Building the Kantorovich potential of four electrons on 10 sites of a triangular lattice

A finite lattice model has four electrons, at most one per site. Along two unit vectors at 60°, the sites are A (3,0), B (2,1), C (3,1), D (2,2), E (3,2), F (1,3), G (2,3), H (0,4), J (1,4), K (2,4):

    A
   B C
    D E
   F G
  H J K

The gate-screened pair energy 200(1/r − 1/√(r² + 36)) is rounded to w = 167, 83, 68, 45, 37, 29, 27 at squared distances r² = 1, 3, 4, 7, 9, 12, 13. The mean occupations are ρ = A 0.1, B 0.3, C 0.35, D 0.8, E 0.5, F 0.6, G 0.7, H 0.15, J 0.3, K 0.2. A plan is a mixture of configurations (lists of occupied sites) with these means, and V is the least mean repulsion of any plan. No quantum state with these occupations has less.

The pair energies are
    B   C   D   E   F   G   H   J   K
A 167 167  83  68  45  45  27  29  27
B     167 167  83  83  68  45  45  37
C         167 167  68  83  37  45  45
D             167 167 167  68  83  68
E                  83 167  45  68  83
F                     167 167 167  83
G                          83 167 167
H                             167  68
J                                 167

Given any potential u on the sites, call a configuration's repulsion minus its sum of u its net energy. If c is the lowest of the 210 net energies, averaging gives V ≥ c + Σ u_i ρ_i. Start from the potential of ρ less the one unit of charge nearest the site (its own first), rounded: u = A 156, B 258, C 302, D 433, E 351, F 370, G 417, H 186, J 291, K 219. The lowest is BEFK, with c = 452 − 258 − 351 − 370 − 219 = −746, so V ≥ −746 + 1393.5 = 647.5.

If every lowest configuration has at most k electrons in a set S, but ρ(S) > k, raising u on S by δ gains δ(ρ(S) − k), until a fuller configuration ties. Each step scans many sets for an S with a large gain. It lists the configurations that are lowest, then one that ties with them soonest and its present net energy.
1. S = D has ρ = 0.8 but gets none from BEFK. ADEJ has 1 there, at 498 − 156 − 433 − 351 − 291 = −733, so δ = 13. Now u = (156, 258, 302, 446, 351, 370, 417, 186, 291, 219), c = −746, V ≥ 657.9.
2. S = DFG has ρ = 2.1 but gets at most 2 from ADEJ, BEFK, CDGH. CDFG has 3 there, at 819 − 302 − 446 − 370 − 417 = −716, so δ = 30. Now u = (156, 258, 302, 476, 351, 400, 447, 186, 291, 219), c = −806, V ≥ 660.9.
3. S = DEFHJ has ρ = 2.35 but gets 2 from CDFG, CDGH. DEFK has 3 there, at 651 − 476 − 351 − 400 − 219 = −795, so δ = 11. Now u = (156, 258, 302, 487, 362, 411, 447, 197, 302, 219), c = −828, V ≥ 664.75.
4. S = BD has ρ = 1.1 but gets 1 from CDFG, CDGH, DEFK. BDGJ has 2 there, at 697 − 258 − 487 − 447 − 302 = −797, so δ = 31. Now u = (156, 289, 302, 518, 362, 411, 447, 197, 302, 219), c = −859, V ≥ 667.85.
5. S = AEFGHJ has ρ = 2.35 but gets 2 from BDGJ, CDFG, CDGH, DEFK. ADFG has 3 there, at 674 − 156 − 518 − 411 − 447 = −858, so δ = 1. Now u = (157, 289, 302, 518, 363, 412, 448, 198, 303, 219), c = −861, V ≥ 668.2.
6. S = ACEGJK has ρ = 2.15 but gets 2 from ADFG, BDGJ, BEFG, CDFG, CDGH, DEFJ, DEFK. CDGJ has 3 there, at 712 − 302 − 518 − 448 − 303 = −859, so δ = 2. Now u = (159, 289, 304, 518, 365, 412, 450, 198, 305, 221), c = −865, V ≥ 668.5.
7. S = ABCDE has ρ = 2.05 but gets 2 from ADFG, BDGJ, BEFG, CDFG, CDGH, CDGJ, DEFJ, DEFK. BDEJ has 3 there, at 613 − 289 − 518 − 365 − 305 = −864, so δ = 1. Now u = (160, 290, 305, 519, 366, 412, 450, 198, 305, 221), c = −867, V ≥ 668.55.

The lowest configurations can now be mixed into ρ, and such a plan attains the bound:
probability | configuration | repulsion | sum of u
0.2 | BEFG | 83 + 83 + 68 + 83 + 167 + 167 = 651 | 1518
0.2 | DEFK | 167 + 167 + 68 + 83 + 83 + 83 = 651 | 1518
0.15 | CDGH | 167 + 83 + 37 + 167 + 68 + 83 = 605 | 1472
0.15 | CDGJ | 167 + 83 + 45 + 167 + 83 + 167 = 712 | 1579
0.1 | ADFG | 83 + 45 + 45 + 167 + 167 + 167 = 674 | 1541
0.05 | BDEJ | 167 + 83 + 45 + 167 + 83 + 68 = 613 | 1480
0.05 | BDGJ | 167 + 68 + 45 + 167 + 83 + 167 = 697 | 1564
0.05 | CDFG | 167 + 68 + 83 + 167 + 167 + 167 = 819 | 1686
0.05 | DEFJ | 167 + 167 + 83 + 83 + 68 + 167 = 735 | 1602
Hence V = 0.2·651 + 0.2·651 + 0.15·605 + 0.15·712 + 0.1·674 + 0.05·613 + 0.05·697 + 0.05·819 + 0.05·735 = 668.55, which is 184.6 below the mean field, Σ_{i<j} w_ij ρ_i ρ_j ≈ 853.15. Relative to that 184.6, the gap was 11% initially, 4.1% after step 2, 0.38% after step 4 and 0.027% after step 6.